# A lower bound that keeps the on-site repulsion, by freezing one spin at a time: one N–H σ bond and one N–O σ bond of hydroxylamine

Hydroxylamine (H₃NO, SMILES NO). Bond lengths in Å: N–O 1.43; N–H3 1.02. We keep 4 electrons in 4 atom-centred combinations of RHF/6-31G* orbitals, and freeze the other 14. They are 1 = sp(N→H3), 2 = s(H3), 3 = sp(N→O), 4 = sp(O→N). Only the Coulomb integrals (pp|qq) and the larger exchange integrals (pq|pq) are kept, and the mean field of the others is included in h.

H = Σ h_pq E_pq + ½ Σ (pq|rs) (E_pq E_rs − δ_qr E_ps), where E_pq = a†_p↑ a_q↑ + a†_p↓ a_q↓. It is defined by these rounded integrals, in millihartree, with h_pq = h_qp and (pq|rs) = (qp|rs) = (rs|pq). Any others are zero.
h11 = −2328, h22 = −1573, h33 = −2243, h44 = −1984, h12 = −428, h13 = −90, h14 = −87, h23 = −29, h24 = −48, h34 = −395
(11|11) = 951, (11|22) = 529, (11|33) = 741, (11|44) = 392, (22|22) = 797, (22|33) = 402, (22|44) = 277, (33|33) = 870, (33|44) = 511, (44|44) = 974
(13|13) = 72

Proved bounds are rounded outwards, gaps and percentages come from the printed bounds, and a number after “at most” is rounded up. Means, estimates and other approximate numbers below are rounded one at a time, so a list of them can miss its exact total in the last digit, and one that shows as zero may just be small.

The aim is to bound the lowest energy E of 4 electrons from below, by an argument whose matrices have only one row for each orbital. Write n1 = E_11, T12 = E_12 + E_21 and so on, and |A|² = A†A.

## A trial state

For an upper bound use a Gutzwiller state ψ. Start from the determinant with these molecular orbitals, given as unnormalized combinations of orbitals 1 to 4:
two electrons in each of (50, 47, 1, 1) and (1, −2, 34, 50)
Expand it in occupations of the original orbitals, and multiply each term by g_p for every doubly occupied p, with g = (1, 0.7, 0.95, 0.6).
Summing exactly over its 36 determinants gives, for the occupations and the main hops,
⟨n1⟩ ≈ 1.20, ⟨n2⟩ ≈ 0.81, ⟨n3⟩ ≈ 0.89, ⟨n4⟩ ≈ 1.11, ⟨T12⟩ ≈ 1.93, ⟨T13⟩ ≈ 0.07, ⟨T14⟩ ≈ 0.07, ⟨T24⟩ ≈ −0.09, ⟨T34⟩ ≈ 1.91
The one-electron part of H has the mean −9831.2 and the repulsion 3170.0, both rounded up, so E ≤ −6661.2.

## Dropping the fluctuations

Measure the charges from round values near their means, δn = n − (1.2, 0.8, 0.9, 1.1), and let W = ½ Σ (pp|qq) δn_p δn_q, summed over all p and q. Each exchange integral contributes ½ (pq|pq)(T_pq² − n_p − n_q) to H. Centre its square in the same way, and let
X = 36(T13 − 0.1)²
Then
H − W − X = −4746.39 − 177 n1 − 32.6 n2 − 158.1 n3 − 247.7 n4 − 428 T12 − 82.8 T13 − 87 T14 − 29 T23 − 48 T24 − 395 T34
Call the matrix of this one-electron operator F. Its eigenvalues, rounded down and checked exactly, are −701.4, −439.4, 193.8 and 331.4. The Coulomb matrix (pp|qq) is positive definite, so dropping W and X and filling the lowest levels gives Onsager's bound, E ≥ −4746.39 − 2·701.4 − 2·439.4 = −7027.99.

That is about 366.8 below the upper bound, and ⟨W⟩ in ψ accounts for 287.2 of it, because hopping keeps the charges fluctuating:
⟨δn1²⟩ ≈ 0.40, ⟨δn2²⟩ ≈ 0.40, ⟨δn3²⟩ ≈ 0.36, ⟨δn4²⟩ ≈ 0.36

## How much on-site repulsion can be kept

The next argument can handle on-site terms ½ u_p δn_p², so take as much of them out of W as leaves the rest a sum of squares. Then Σ u_p c_p² can't exceed Σ (pp|qq) c_p c_q for any charges c that add up to zero. The tightest limits from moving one charge between two orbitals, along with the tightest for each orbital, are
u1 + u2 ≤ 690, u1 + u3 ≤ 339, u3 + u4 ≤ 822
W is smallest on a pattern of charges near c = (−4, 1, 4, −1), which gives the limit 16 u1 + u2 + 16 u3 + u4 ≤ 4673.
Each unit of u_p gains about ½ ⟨δn_p²⟩, and the estimates here use unrounded values. Equal values can go up to about 137, for an estimated gain of 105. By this estimate, it is better to spend where the fluctuation is largest for its coefficient in these limits. Within the limits from every possible c, we maximize a weighted sum of the √(u_p + ū), where ū is the limit for equal values. We try weighting by the fluctuations, and then by how fast each u_p raises the next argument's bound, and keep the u with the higher bound. Tuning numerically gives
u = (68, 412, 76, 476), with an estimated gain of 196.
With these values, the rest of W is smallest on a pattern of charges near c = (1, −1, −1, 1), which gives the limit u1 + u2 + u3 + u4 ≤ 1064.
The δn add up to zero, so eliminate δn4 from W′ = W − ½ Σ u_p δn_p² and complete the square in each of the others in turn. The weights are about 299, 57 and 5.4, all positive, so W′ ≥ 0, and dropping it leaves a Hubbard model.

## Freezing one spin at a time

Let z_p = n_p − 1 and s_pσ = 2 a†_pσ a_pσ − 1, which is ±1. Then ½ u_p z_p² = Δ_p (1 + s_p↑ s_p↓), with Δ = u/4. Following Langer and Mattis, give half of this interaction to each spin. The up electrons then move in a potential ±Δ_p that the down electrons set:
K↑ = Σ M_pq (a†_p↑ a_q↑ − ½ δ_pq), with M_pq = f_pq + δ_pq Δ_p s_p↓,
and likewise for K↓. Off the diagonal, f = F. On it, f_pp = F_pp − u_p z̄_p − μ − v_p, where z̄ = z − δn is roughly the mean of z, and μ is a chemical potential, which is tuned, and usually puts zero between the filled and empty eigenvalues of f, or near a half-filled one. The terms v_p z_p are held back to cancel ones that the squares will produce, so v is adjusted to match those, both before and after the squares are rounded. Take
Δ = (17, 103, 19, 119)
z̄ = (0.2, −0.2, −0.1, 0.1)
μ = −137
v = (−3.6, 25.8, 3.5, −13.3)
Then f has the diagonal (−50, 161, −17, −145). The constant gains tr F + Σ Δ + ½ Σ u z̄² + μ Σ z, and becomes −4746.39 − 615.4 + 258 + 12.36 = −5091.43. So
H ≥ K↑ + K↓ − 5091.43 − 3.6 z1 + 25.8 z2 + 3.5 z3 − 13.3 z4

For two vectors χ and φ, let C = Σ χ_p a_p↑ and B = Σ (Mφ)_p a_p↑. The s_p↓ commute with every a_q↑, so B†B + BB† is just |Mφ|², and the terms with six fermion operators cancel between these two squares:
|wC + B|² + |wC† − B†|² = w² |χ|² + |Mφ|² + w ([C†, B] + [B†, C])
If the χ and φ run over dual bases, the commutators add up to 4K↑. Since s² = 1, |Mφ|² = φ·Qφ + 2 Σ Δ_p φ_p (fφ)_p s_p↓, where Q = f² + Δ². So, dividing by 4w and adding the two spins,
K↑ + K↓ ≥ −Σ (w |χ|² + φ·Qφ/w)/2 − Σ r_p z_p, with r_p = Δ_p Σ φ_p (fφ)_p/w,
where the unlabelled sums run over the basis, and each member has its own w > 0. Call the first sum the cost. The lower triangle of Q, rounded, is
1: 200398
2: −40931, 222859
3: 52325, 50222, 164372
4: 70215, 47923, 72586, 201084

## Choosing the basis

The simplest choice makes χ = φ each orbital in turn, with w = √Q_pp. The cost is then about 448 + 472 + 405 + 448 = 1773, which would give about −6864 if the terms in z still cancelled. That wastes the off-diagonal part of Q. Replacing the basis vector φ⁽ᵏ⁾ by φ⁽ᵏ⁾ − x φ⁽ʲ⁾, and χ⁽ʲ⁾ by χ⁽ʲ⁾ + x χ⁽ᵏ⁾, keeps the bases dual. To second order it is best at x = Q_jk/(w_j (w_j + w_k)), where it gains Q_jk²/(2 w_j w_k (w_j + w_k)). These are the pairs with a Q_jk that is not rounded to zero, or the twelve largest if there are more, worked out from the unrounded Q.

| j, k | x | estimated gain |
| --- | --- | --- |
| 1, 2 | −0.10 | 4.3 |
| 1, 3 | 0.14 | 8.8 |
| 1, 4 | 0.18 | 13.7 |
| 2, 3 | 0.12 | 7.5 |
| 2, 4 | 0.11 | 5.9 |
| 3, 4 | 0.21 | 17.0 |

No basis can bring the cost below the trace of √Q, which is about 1715. That is reached when Σ w χχᵀ = √Q, so take the χ from completing squares in √Q, which to first order gives the x above. We choose the basis before the last adjustment of v, and so with a Q slightly different from the one shown. The dual vectors φ form a triangular matrix. Round it to one decimal, move entries below its diagonal by 0.1 where that lowers the cost, and drop those that gain almost nothing. The χ are then the exact duals of the φ, and are shown rounded. Each w is near √(φ·Qφ/|χ|²), and each cost (w |χ|² + φ·Qφ/w)/2 is rounded up.

| φ | χ | φ·Qφ | w | cost |
| --- | --- | --- | --- | --- |
| (1, 0, 0, 0) | (1, −0.1, 0.09, 0.208) | 200398 | 435 | 461.2 |
| (0.1, 1, 0, 0) | (0, 1, 0.1, 0.12) | 216677 | 460 | 471.2 |
| (−0.1, −0.1, 1, 0) | (0, 0, 1, 0.2) | 147276 | 376 | 391.4 |
| (−0.2, −0.1, −0.2, 1) | (0, 0, 0, 1) | 155756 | 395 | 394.7 |

They give r ≈ (−3.2, 25.8, 3.3, −13.2). Since |z_p| ≤ 1, what is left of Σ (v_p − r_p) z_p is at least −0.7. Hence
E ≥ −5091.43 − 461.2 − 471.2 − 391.4 − 394.7 − 0.7 = −6810.63
which closes 59% of the gap between Onsager's bound and the upper bound.

## Where the slack is

The lower bound is at most 149.5 below the upper bound. Evaluating each nonnegative part in ψ shows where that slack lies.

| part | slack |
| --- | --- |
| W′, the repulsion that was dropped | 91.1 |
| X, the exchange squares | 36.8 |
| the squares of the first row | 5.6 |
| the squares of the second row | 2.6 |
| the squares of the third row | 11.3 |
| the squares of the fourth row | 1.3 |
| rounding, and the leftover terms in z | 0.8 |

## Result

So, rounding outwards, −6810.7 ≤ E ≤ −6661.2 is proved for this Hamiltonian. The window is 149.5 millihartree wide. Diagonalizing in floating point gives E ≈ −6665.9, which isn't part of the proof.

# The same method for one N–H σ bond and one N–O σ bond of hydroxylamine with its N–O bond stretched to 1.60 Å

Hydroxylamine (H₃NO, SMILES NO), with its N–O bond stretched from 1.43 to 1.60 Å. Bond lengths in Å: N–H3 1.02. We keep 4 electrons in 4 atom-centred combinations of RHF/6-31G* orbitals, and freeze the other 14. They are 1 = sp(N→H3), 2 = s(H3), 3 = sp(N→O), 4 = sp(O→N). Only the Coulomb integrals (pp|qq) and the larger exchange integrals (pq|pq) are kept, and the mean field of the others is included in h.

H = Σ h_pq E_pq + ½ Σ (pq|rs) (E_pq E_rs − δ_qr E_ps), where E_pq = a†_p↑ a_q↑ + a†_p↓ a_q↓. It is defined by these rounded integrals, in millihartree, with h_pq = h_qp and (pq|rs) = (qp|rs) = (rs|pq). Any others are zero.
h11 = −2286, h22 = −1554, h33 = −2136, h44 = −1801, h12 = −429, h13 = −80, h14 = −67, h23 = −10, h24 = −39, h34 = −274
(11|11) = 951, (11|22) = 529, (11|33) = 727, (11|44) = 352, (22|22) = 799, (22|33) = 400, (22|44) = 257, (33|33) = 817, (33|44) = 444, (44|44) = 903
(13|13) = 72

The aim is to bound the lowest energy E of 4 electrons from below, by an argument whose matrices have only one row for each orbital.

## A trial state

For an upper bound use a Gutzwiller state ψ. Start from the determinant with these molecular orbitals, given as unnormalized combinations of orbitals 1 to 4:
two electrons in each of (10, 9, 0, 0) and (0, −1, 12, 20)
Expand it in occupations of the original orbitals, and multiply each term by g_p for every doubly occupied p, with g = (1, 0.7, 1, 0.5).
Summing exactly over its 25 determinants gives, for the occupations and the main hops,
⟨n1⟩ ≈ 1.23, ⟨n2⟩ ≈ 0.77, ⟨n3⟩ ≈ 0.89, ⟨n4⟩ ≈ 1.11, ⟨T12⟩ ≈ 1.91, ⟨T13⟩ ≈ 0.06, ⟨T14⟩ ≈ 0.07, ⟨T34⟩ ≈ 1.87
The one-electron part of H has the mean −9249.3 and the repulsion 3025.9, both rounded up, so E ≤ −6223.4.

## Dropping the fluctuations

Measure the charges from round values near their means, δn = n − (1.2, 0.8, 0.9, 1.1), and let W = ½ Σ (pp|qq) δn_p δn_q, summed over all p and q. Each exchange integral contributes ½ (pq|pq)(T_pq² − n_p − n_q) to H. Centre its square in the same way, and let
X = 36(T13 − 0.1)²
Then
H − W − X = −4529.32 − 191.6 n1 − 36.8 n2 − 164.4 n3 − 231.6 n4 − 429 T12 − 72.8 T13 − 67 T14 − 10 T23 − 39 T24 − 274 T34
Its eigenvalues, rounded down and checked exactly, are −618.2, −407.8, 76.3 and 325. The Coulomb matrix (pp|qq) is positive definite, so dropping W and X and filling the lowest levels gives Onsager's bound, E ≥ −4529.32 − 2·618.2 − 2·407.8 = −6581.32.

That is about 357.9 below the upper bound, and ⟨W⟩ in ψ accounts for 276.2 of it, because hopping keeps the charges fluctuating:
⟨δn1²⟩ ≈ 0.40, ⟨δn2²⟩ ≈ 0.40, ⟨δn3²⟩ ≈ 0.33, ⟨δn4²⟩ ≈ 0.33

## How much on-site repulsion can be kept

The next argument can handle on-site terms ½ u_p δn_p², so take as much of them out of W as leaves the rest a sum of squares. Then Σ u_p c_p² can't exceed Σ (pp|qq) c_p c_q for any charges c that add up to zero. The tightest limits from moving one charge between two orbitals, along with the tightest for each orbital, are
u1 + u2 ≤ 692, u1 + u3 ≤ 314, u2 + u3 ≤ 816, u3 + u4 ≤ 832
W is smallest on a pattern of charges near c = (−4, 1, 4, −1), which gives the limit 16 u1 + u2 + 16 u3 + u4 ≤ 4444.
Equal values can go up to about 130, for an estimated gain of 95. Tuning numerically gives
u = (72, 416, 72, 472), with an estimated gain of 188.
With these values, the rest of W is smallest on a pattern of charges near c = (1, −1, −1, 1), which gives the limit u1 + u2 + u3 + u4 ≤ 1060.
The δn add up to zero, so eliminate δn4 from W′ = W − ½ Σ u_p δn_p² and complete the square in each of the others in turn. The weights are about 303, 48 and 3.1, all positive, so W′ ≥ 0, and dropping it leaves a Hubbard model.

## Freezing one spin at a time

Take
Δ = (18, 104, 18, 118)
z̄ = (0.2, −0.2, −0.1, 0.1)
μ = −160
v = (−5, 21.4, 1.8, −21.8)
Then f has the diagonal (−41, 185, 1, −97). The constant gains tr F + Σ Δ + ½ Σ u z̄² + μ Σ z, and becomes −4529.32 − 624.4 + 258 + 12.48 = −4883.24. So
H ≥ K↑ + K↓ − 4883.24 − 5 z1 + 21.4 z2 + 1.8 z3 − 21.8 z4

The lower triangle of Q, rounded, is
1: 195835
2: −58435, 230703
3: 25560, 40057, 80801
4: 45924, 28051, 31572, 104419

## Choosing the basis

The simplest choice makes χ = φ each orbital in turn, with w = √Q_pp. The cost is then about 443 + 480 + 284 + 323 = 1530, which would give about −6413 if the terms in z still cancelled. That wastes the off-diagonal part of Q. These are the pairs with a Q_jk that is not rounded to zero, or the twelve largest if there are more, worked out from the unrounded Q.

| j, k | x | estimated gain |
| --- | --- | --- |
| 1, 2 | −0.14 | 8.7 |
| 1, 3 | 0.08 | 3.6 |
| 1, 4 | 0.14 | 9.6 |
| 2, 3 | 0.11 | 7.7 |
| 2, 4 | 0.07 | 3.2 |
| 3, 4 | 0.18 | 8.9 |

No basis can bring the cost below the trace of √Q, which is about 1485. That is reached when Σ w χχᵀ = √Q, so take the χ from completing squares in √Q, which to first order gives the x above.

| φ | χ | φ·Qφ | w | cost |
| --- | --- | --- | --- | --- |
| (1, 0, 0, 0) | (1, −0.2, 0.08, 0.188) | 195835 | 425 | 460.3 |
| (0.2, 1, 0, 0) | (0, 1, 0.1, 0.11) | 215162 | 459 | 469 |
| (−0.1, −0.1, 1, 0) | (0, 0, 1, 0.1) | 70774 | 265 | 267.4 |
| (−0.2, −0.1, −0.1, 1) | (0, 0, 0, 1) | 84559 | 291 | 290.8 |

They give r ≈ (−4.88, 20.86, 2.23, −21.21). Since |z_p| ≤ 1, what is left of Σ (v_p − r_p) z_p is at least −1.7. Hence
E ≥ −4883.24 − 460.3 − 469 − 267.4 − 290.8 − 1.7 = −6372.44
which closes 58% of the gap between Onsager's bound and the upper bound.

## Where the slack is

The lower bound is at most 149.1 below the upper bound.

| part | slack |
| --- | --- |
| W′, the repulsion that was dropped | 88.6 |
| X, the exchange squares | 36.9 |
| the squares of the first row | 5.2 |
| the squares of the second row | 3.8 |
| the squares of the third row | 10.1 |
| the squares of the fourth row | 2.7 |
| rounding, and the leftover terms in z | 1.7 |
| rounding of the total and of the rows above | 0.1 |

## Result

So, rounding outwards, −6372.5 ≤ E ≤ −6223.4 is proved for this Hamiltonian. The window is 149.1 millihartree wide. Diagonalizing in floating point gives E ≈ −6228.4, which isn't part of the proof.

# The same method for one N–H σ bond and one N–O σ bond of hydroxylamine with its N–O bond stretched to 1.85 Å

Hydroxylamine (H₃NO, SMILES NO), with its N–O bond stretched from 1.43 to 1.85 Å. Bond lengths in Å: N–H3 1.02. We keep 4 electrons in 4 atom-centred combinations of RHF/6-31G* orbitals, and freeze the other 14. They are 1 = sp(N→H3), 2 = s(H3), 3 = p(N→O), 4 = p(O→N). Only the Coulomb integrals (pp|qq) and the larger exchange integrals (pq|pq) are kept, and the mean field of the others is included in h.

H = Σ h_pq E_pq + ½ Σ (pq|rs) (E_pq E_rs − δ_qr E_ps), where E_pq = a†_p↑ a_q↑ + a†_p↓ a_q↓. It is defined by these rounded integrals, in millihartree, with h_pq = h_qp and (pq|rs) = (qp|rs) = (rs|pq). Any others are zero.
h11 = −2230, h22 = −1530, h33 = −2013, h44 = −1600, h12 = −428, h13 = −63, h14 = −40, h23 = 9, h24 = −30, h34 = −167
(11|11) = 950, (11|22) = 529, (11|33) = 711, (11|44) = 305, (22|22) = 800, (22|33) = 399, (22|44) = 232, (33|33) = 760, (33|44) = 369, (44|44) = 830
(13|13) = 71

The aim is to bound the lowest energy E of 4 electrons from below, by an argument whose matrices have only one row for each orbital.

## A trial state

For an upper bound use a Gutzwiller state ψ. Start from the determinant with these molecular orbitals, given as unnormalized combinations of orbitals 1 to 4:
two electrons in each of (10, 9, 0, 0) and (0, −1, 9, 20)
Expand it in occupations of the original orbitals, and multiply each term by g_p for every doubly occupied p, with g = (1, 0.7, 1, 0.3).
Summing exactly over its 25 determinants gives, for the occupations and the main hops,
⟨n1⟩ ≈ 1.23, ⟨n2⟩ ≈ 0.77, ⟨n3⟩ ≈ 0.90, ⟨n4⟩ ≈ 1.09, ⟨T12⟩ ≈ 1.91, ⟨T13⟩ ≈ 0.09, ⟨T34⟩ ≈ 1.68
The one-electron part of H has the mean −8602.6 and the repulsion 2817.5, both rounded up, so E ≤ −5785.1.

## Dropping the fluctuations

Measure the charges from round values near their means, δn = n − (1.2, 0.8, 0.9, 1.1), and let W = ½ Σ (pp|qq) δn_p δn_q, summed over all p and q. Each exchange integral contributes ½ (pq|pq)(T_pq² − n_p − n_q) to H. Centre its square in the same way, and let
X = 35.5(T13 − 0.1)²
Then
H − W − X = −4285.375 − 201.9 n1 − 40.9 n2 − 166.2 n3 − 218.3 n4 − 428 T12 − 55.9 T13 − 40 T14 + 9 T23 − 30 T24 − 167 T34
Its eigenvalues, rounded down and checked exactly, are −575.1, −344.5, −26 and 318.1. The Coulomb matrix (pp|qq) is positive definite, so dropping W and X and filling the lowest levels gives Onsager's bound, E ≥ −4285.375 − 2·575.1 − 2·344.5 = −6124.575.

That is about 339.5 below the upper bound, and ⟨W⟩ in ψ accounts for 238.4 of it, because hopping keeps the charges fluctuating:
⟨δn1²⟩ ≈ 0.40, ⟨δn2²⟩ ≈ 0.40, ⟨δn3²⟩ ≈ 0.24, ⟨δn4²⟩ ≈ 0.24

## How much on-site repulsion can be kept

The next argument can handle on-site terms ½ u_p δn_p², so take as much of them out of W as leaves the rest a sum of squares. Then Σ u_p c_p² can't exceed Σ (pp|qq) c_p c_q for any charges c that add up to zero. The tightest limits from moving one charge between two orbitals, along with the tightest for each orbital, are
u1 + u2 ≤ 692, u1 + u3 ≤ 288, u2 + u3 ≤ 762, u3 + u4 ≤ 852
W is smallest on a pattern of charges near c = (−4, 1, 4, −1), which gives the limit 16 u1 + u2 + 16 u3 + u4 ≤ 4222.
Equal values can go up to about 122, for an estimated gain of 78. Tuning numerically gives
u = (40, 484, 136, 324), with an estimated gain of 159.
With these values, the rest of W is smallest on a pattern of charges near c = (2, −1, −2, 1), which gives the limit 4 u1 + u2 + 4 u3 + u4 ≤ 1542.
The δn add up to zero, so eliminate δn4 from W′ = W − ½ Σ u_p δn_p² and complete the square in each of the others in turn. The weights are about 403, 25 and 3.2, all positive, so W′ ≥ 0, and dropping it leaves a Hubbard model.

## Freezing one spin at a time

Take
Δ = (10, 121, 34, 81)
z̄ = (0.2, −0.2, −0.1, 0.1)
μ = −174
v = (−2.9, 30.9, 5.4, −16.7)
Then f has the diagonal (−33, 199, 16, −60). The constant gains tr F + Σ Δ + ½ Σ u z̄² + μ Σ z, and becomes −4285.375 − 627.3 + 246 + 12.78 = −4653.895. So
H ≥ K↑ + K↓ − 4653.895 − 2.9 z1 + 30.9 z2 + 5.4 z3 − 16.7 z4

The lower triangle of Q, rounded, is
1: 189098
2: −70351, 238407
3: 3778, 30870, 32507
4: 25895, 11447, 9314, 40550

## Choosing the basis

The simplest choice makes χ = φ each orbital in turn, with w = √Q_pp. The cost is then about 435 + 488 + 180 + 201 = 1304, which would give about −5958 if the terms in z still cancelled. That wastes the off-diagonal part of Q. These are the pairs with a Q_jk that is not rounded to zero, or the twelve largest if there are more, worked out from the unrounded Q.

| j, k | x | estimated gain |
| --- | --- | --- |
| 1, 2 | −0.18 | 12.6 |
| 1, 3 | 0.01 | 0.1 |
| 1, 4 | 0.09 | 6.0 |
| 2, 3 | 0.09 | 8.1 |
| 2, 4 | 0.03 | 1.0 |
| 3, 4 | 0.14 | 3.1 |

No basis can bring the cost below the trace of √Q, which is about 1270. That is reached when Σ w χχᵀ = √Q, so take the χ from completing squares in √Q, which to first order gives the x above.

| φ | χ | φ·Qφ | w | cost |
| --- | --- | --- | --- | --- |
| (1, 0, 0, 0) | (1, −0.2, −0.02, 0.098) | 189098 | 424 | 445.6 |
| (0.2, 1, 0, 0) | (0, 1, 0.1, 0.01) | 217830 | 465 | 469.1 |
| (0, −0.1, 1, 0) | (0, 0, 1, 0.1) | 28717 | 169 | 170.4 |
| (−0.1, 0, −0.1, 1) | (0, 0, 0, 1) | 35800 | 189 | 189.3 |

They give r ≈ (−2.48, 30.29, 5.97, −16.84). Since |z_p| ≤ 1, what is left of Σ (v_p − r_p) z_p is at least −1.8. Hence
E ≥ −4653.895 − 445.6 − 469.1 − 170.4 − 189.3 − 1.8 = −5930.095
which closes 57% of the gap between Onsager's bound and the upper bound.

## Where the slack is

The lower bound is at most 145.0 below the upper bound.

| part | slack |
| --- | --- |
| W′, the repulsion that was dropped | 79.9 |
| X, the exchange squares | 36.1 |
| the squares of the first row | 5.9 |
| the squares of the second row | 4.8 |
| the squares of the third row | 12.3 |
| the squares of the fourth row | 4.0 |
| rounding, and the leftover terms in z | 1.8 |
| rounding of the total and of the rows above | 0.2 |

## Result

So, rounding outwards, −5930.1 ≤ E ≤ −5785.1 is proved for this Hamiltonian. The window is 145.0 millihartree wide. Diagonalizing in floating point gives E ≈ −5790.1, which isn't part of the proof.